Cutting planes from counting electrons and coupling spins: one B=C bond and one empty orbital of the molecule B=CC with its B–C2 bond stretched to 1.55 Å

The molecule C₂H₅B (SMILES B=CC, with its heavy atoms numbered from the left), with its B–C2 bond stretched from 1.38 to 1.55 Å. Its heavy atoms lie in the xy plane. We keep 4 electrons in 5 localized RHF/def2-SVP orbitals, and freeze the other 18. Filled in the mean field: 1 = σ(B–C2), 2 = πz(B–C2). Empty: 3 = p(B), 4 = πz*(B–C2), 5 = σ*(B–C2).

H = Σ h_pq E_pq + ½ Σ (pq|rs)(E_pq E_rs − δ_qr E_ps), where E_pq = a_p†a_q + b_p†b_q, and a and b annihilate up and down electrons. Our bounds are for this finite model, defined by these rounded integrals, with h_pq = h_qp, (pq|rs) = (qp|rs) = (rs|pq) and all others zero. All energies are in millihartree.
h11 = −2193, h22 = −1548, h33 = −1323, h44 = −1338, h55 = −1231, h13 = 3, h15 = 110, h24 = 114, h35 = −8
(11|11) = 653, (11|22) = 452, (11|33) = 416, (11|44) = 449, (11|55) = 607, (22|22) = 400, (22|33) = 339, (22|44) = 404, (22|55) = 445, (33|33) = 486, (33|44) = 373, (33|55) = 420, (44|44) = 435, (44|55) = 464, (55|55) = 611
(12|12) = 60, (13|13) = 32, (14|14) = 23, (15|15) = 133, (23|23) = 11, (24|24) = 120, (25|25) = 27, (34|34) = 15, (35|35) = 35, (45|45) = 39
(11|15) = −46, (11|24) = −37, (11|35) = −1, (22|13) = −2, (22|15) = −32, (22|24) = −42, (22|35) = −2, (33|13) = −1, (33|15) = 70, (33|24) = 69, (33|35) = −2, (44|13) = −1, (44|15) = −22, (44|24) = −26, (44|35) = −2, (55|13) = −1, (55|15) = −54, (55|24) = −42, (55|35) = −1
(12|14) = −3, (12|25) = 1, (12|45) = 43, (13|15) = 1, (13|24) = 1, (13|35) = 32, (14|25) = 24, (15|24) = 95, (15|35) = 1, (23|34) = 11, (25|45) = 1

How far can a lower bound on the energy E of the lowest singlet be raised by linear inequalities that can be derived by hand, with no new matrix conditions? The variational 2-RDM (two-electron reduced density matrix) lower bound, or bootstrap, is a semidefinite program. Its unknowns are the one- and two-body moments (expectation values), and it minimizes ⟨H⟩ under conditions that the true state meets. The moments that it finds, the minimizer, need not be those of any state. They can be taken real, and averaged over spin rotations and the changes of orbitals' signs that leave H unchanged. We start with the sum rules ⟨N⟩ = 4, ⟨E_pq N⟩ = 4⟨E_pq⟩ and ⟨S²⟩ = 0, and with ⟨O†O⟩ ≥ 0 for every O that removes two electrons (the P condition), adds two (Q) or moves one (G). At each step we try several further conditions, and keep the cheapest that gains at least nine tenths as much as the best.

For orbital 1, say, n1 = E11, m1 = 2 − n1, S1 is its spin, and z1, s1 and d1 project on zero, single and double occupation. A configuration lists the number of electrons in each orbital. The upper bound comes from a truncated configuration-interaction (CI) trial state, here CI in the configurations 22000, 20020, 11011, 02002, 02200, 00022, 20002 and 20200, at −4791.344. Its main configurations, with their weights rounded down, are 22000 94.7%, 20020 3.7%, 11011 0.98%, 02002 0.37%, 02200 0.04%, 00022 0.04%. We build several such states with the help of full CI, which is affordable here, and pick one with a small error. Full CI also guides the search, by showing how much is left to gain. Numbers are computed in floating point unless they are called proved. Proved bounds are rounded outwards. Unproved energies and gains can be off by 1 in their last digit, as we round them so that they add up. Working uses the printed numbers, an expectation value given without working uses the unrounded moments, and a 0 may be a small number rounded.

Step 1. P, Q and G give −4793.654, which leaves a gap of 2.310. We show a few of the moments, rounded, in units of 10⁻⁴. We mostly pick ones that differ a lot from the trial state's, or that a test below depends on.
moment | meaning | trial state | minimizer
d5 | σ*(B–C2) doubly occupied | 45 | 51
m2 | holes in πz(B–C2) | 866 | 949
n3 | electrons in p(B) | 13 | 52
m1n5 | holes in σ(B–C2) times electrons in σ*(B–C2) | 267 | 318
S2·S5 | spin correlation of πz(B–C2) and σ*(B–C2) | 25 | 34
S4·S5 | spin correlation of πz*(B–C2) and σ*(B–C2) | −51 | −66
E41E52 | electrons from σ(B–C2) to πz*(B–C2) and from πz(B–C2) to σ*(B–C2) | −29 | −178
Against the trial state, the minimizer changes the terms of H that move no electrons by +3.79. Among the others, it saves most on moving two electrons from σ(B–C2) and πz(B–C2) to πz*(B–C2) and σ*(B–C2) (−2.02), then a pair from πz(B–C2) to πz*(B–C2) (−1.21), then a pair from σ(B–C2) to σ*(B–C2) (−1.11).

To find the numbered tests, we scan thousands of simple inequalities at the minimizer, and pick a few that it breaks, favouring short ones with a large estimated gain. For contrast, we sometimes add one that it meets.

(1) X = m1 − n5, or 2 less the electrons in σ(B–C2) and σ*(B–C2), takes integer values, so X² ≥ X.
⟨X⟩ = ⟨m1 − n5⟩ = 223 − 197 = 26
⟨X²⟩ = ⟨m1 + n5 + 2 z1 + 2 d5 − 2 m1n5⟩ = 223 + 197 + 2(64) + 2(51) − 2(318) = 14
⟨½X(X − 1)⟩ = ½(14) − ½(26) = −6, which is impossible. The trial state gives 13. Mixing in 6/19 ≈ 32% of the trial state would repair it, so alone it can close at most that much of the gap.

(2) Let T = S1 + S2 + S3, the spin of σ(B–C2), πz(B–C2) and p(B), and X = s1 − s2 − s3. If just 1 is singly occupied, X = 1 and a spin is left over, so T² ≥ ¾. Otherwise X ≤ 0. So T² ≥ ¾X.
⟨T² − ¾X⟩ = ⟨(3/2) s2 + (3/2) s3 + 2 S1·S2 + 2 S1·S3 + 2 S2·S3⟩ = (3/2)(98) + (3/2)(15) + 2(−60) + 2(2) + 2(−14) = 25.5, so it holds. The trial state gives 47.

(3) W = 3 S4·S5 + 2 S1·S5 vanishes unless σ*(B–C2) has an unpaired electron. If only orbital 4 has one too, W ≥ −9/4, and if only 1 has, W ≥ −3/2. If both have, W is 5/4 in the quartet and −5/4 ± ½√7 in the doublets. So, rounding down, W ≥ −(21/8) s5.
⟨(21/8) s5 + 3 S4·S5 + 2 S1·S5⟩ = (21/8)(95) + 3(−66) + 2(−46) ≈ −41, which is impossible. The trial state gives 11.1. So alone it can close at most 41/52.1 ≈ 79% of the gap.

(4) The spin of πz(B–C2) can couple to σ*(B–C2) only while that holds one electron, and S2·S5 is −¾ in a singlet and ¼ in a triplet. So S2·S5 ≤ ¼ s5.
⟨¼ s5 − S2·S5⟩ = ¼(95) − 34 = −10.25, which is impossible. The trial state gives 0.

A triangle inequality says that the probabilities of an occupation pattern on three spin orbitals and of its opposite have a nonnegative sum.
A condition's cost is its number of Lagrange multipliers: one for an equation or inequality, and r(r + 1)/2 for each spin block with r rows, which makes 1000 for P, Q and G. Its gain is the rise in the bound when we add it and solve again.
condition | cost | gain
(1) alone | 1 | 0.025
(3) alone | 1 | 0.109
(4) alone | 1 | 0.076
(1) for every choice of orbitals | 10 | 0.029
(4) for every choice of orbitals | 20 | 0.137
(2) for every choice of orbitals | 30 | 0.000
(3) for every choice of orbitals | 60 | 0.126
all triangle inequalities | 240 | 0.061
We keep (4) for every choice of orbitals, and the gap falls to 2.173.

Step 2. The unit is now 10⁻⁵.
moment | meaning | trial state | minimizer
d5 | σ*(B–C2) doubly occupied | 447 | 522
n3 | electrons in p(B) | 127 | 505
m2n4 | holes in πz(B–C2) times electrons in πz*(B–C2) | 16163 | 17311
E53² | a pair from p(B) to σ*(B–C2) | 313 | 607
E51E42 | electrons from σ(B–C2) to σ*(B–C2) and from πz(B–C2) to πz*(B–C2) | −16950 | −17516

(5) An odd number of electrons in πz(B–C2) and p(B) leaves a net spin. With Y = m2 − n3 − 2 n4 + 1 and T = S2 + S3, Y + 2Tz is odd, so its square is at least 1, and averaging over rotations gives 3Y² + 4T² ≥ 3.
⟨Y²⟩ = ⟨1 + 3 m2 − n3 + 2 z2 + 2 d3 + 8 d4 − 2 m2n3 − 4 m2n4 + 4 n3n4⟩ = 100000 + 3(9329) − 505 + 2(4194) + 2(185) + 8(4082) − 2(628) − 4(17311) + 4(90) = 98756
⟨T²⟩ = ⟨¾ s2 + ¾ s3 + 2 S2·S3⟩ = ¾(942) + ¾(135) + 2(−113) ≈ 582
⟨3Y² + 4T² − 3⟩ = 3(98756) + 4(582) − 300000 = −1404, which is impossible. The trial state gives 646. So alone it can close at most 1404/2050 ≈ 68% of the gap.

(6) An orbital that is empty or doubly occupied acts as a spin ½ (Anderson's pseudospin), which adding a pair flips. W = ¼[(n3 − 1)(n5 − 1) + (E35² + E53²)] is a product of the pseudospins of p(B) and σ*(B–C2). It is ¼ or −¾ if neither is singly occupied, and otherwise 0. So W ≤ ¼(1 − s5).
⟨¼(1 − s5) − W⟩ = ⟨¼ n3 + ½ d5 − ¼ n3n5 − ½ E53²⟩ = ¼(505) + ½(522) − ¼(427) − ½(607) = −23, which is impossible. The trial state gives 99. So alone it can close at most 23/122 ≈ 19% of the gap.

(7) The spin of σ*(B–C2) can't pair fully with σ(B–C2) and πz*(B–C2) at once. They have spin j ≤ 1, and its product with a spin ½ is at least −(j + 1)/2. So S5·(S1 + S4) ≥ −s5.
⟨s5 + S1·S5 + S4·S5⟩ = 942 + (−445) + (−530) = −33, which is impossible. The trial state gives 0.2.

condition | cost | gain
(5) alone | 1 | 0.074
(6) alone | 1 | 0.004
(7) alone | 1 | 0.041
(3) alone | 1 | 0.000
(6) for every choice of orbitals | 20 | 0.004
(5) for every choice of orbitals | 30 | 0.087
(7) for every choice of orbitals | 30 | 0.056
(3) for every choice of orbitals | 60 | 0.022
all triangle inequalities | 240 | 0.087
The last addition has cut the gain of (3) from 0.109 to 0.000. We keep (5) for every choice of orbitals, and the gap falls to 2.086.

Step 3. The unit is now 10⁻⁴.
moment | meaning | trial state | minimizer
n3 | electrons in p(B) | 13 | 47
z1 | σ(B–C2) empty | 47 | 64
m2n3 | holes in πz(B–C2) times electrons in p(B) | 6 | 69
E51² | a pair from σ(B–C2) to σ*(B–C2) | −1277 | −1371
E51E42 | electrons from σ(B–C2) to σ*(B–C2) and from πz(B–C2) to πz*(B–C2) | −1695 | −1753

(8) The spin of σ(B–C2) can't pair fully with πz(B–C2) and σ*(B–C2) at once. They have spin j ≤ 1. So S1·(S2 + S5) ≥ −s1.
⟨s1 + S1·S2 + S1·S5⟩ = 95 + (−51) + (−46) = −2, which is impossible. The trial state gives 0.

condition | cost | gain
(8) alone | 1 | 0.010
(8) for every choice of orbitals | 30 | 0.042
(7) for every choice of orbitals | 30 | 0.042
all triangle inequalities | 240 | 0.000
We keep (8) for every choice of orbitals, and the gap falls to 2.044.

One more scan finds no promising inequality that differs much from the earlier tests, so we stop.

Erdahl's T1 condition is ⟨O†O + OO†⟩ ≥ 0 for any sum O of products of three annihilators. The three-body terms cancel. T2 is like T1, but for products of a creator followed by two annihilators. T2′ extends T2 by letting each of its two squares add its own single annihilators, on any of the same orbitals, to O.
These three additions cost 80, and close 12% of the gap. Leaving out each addition in turn would lose 0.015, 0.073 and 0.042. For comparison, P, Q and G would leave 0.929 with all of T1 at a cost of 875, or 0.418 with all of T2′ at a cost of 10455. On top of all of T2′, our inequalities would add next to nothing.

For the conditions that we kept, the Lagrange multipliers write H as a constant plus terms with nonnegative expectation values (a sum-of-squares certificate, too long to print). Rounding them and the trial state, checking in exact arithmetic and rounding the result outwards proves −4793.389 ≤ E ≤ −4791.344.
Evaluating the certificate in the trial state shows where the remaining gap is, rounded so as to add up: 0.574 in P, 0.136 in Q, 1.234 in G and 0.100 in (5) for every choice of orbitals. The other conditions have under 0.001 each. Full CI gives −4791.734, so 0.390 of the gap is the trial state's own error.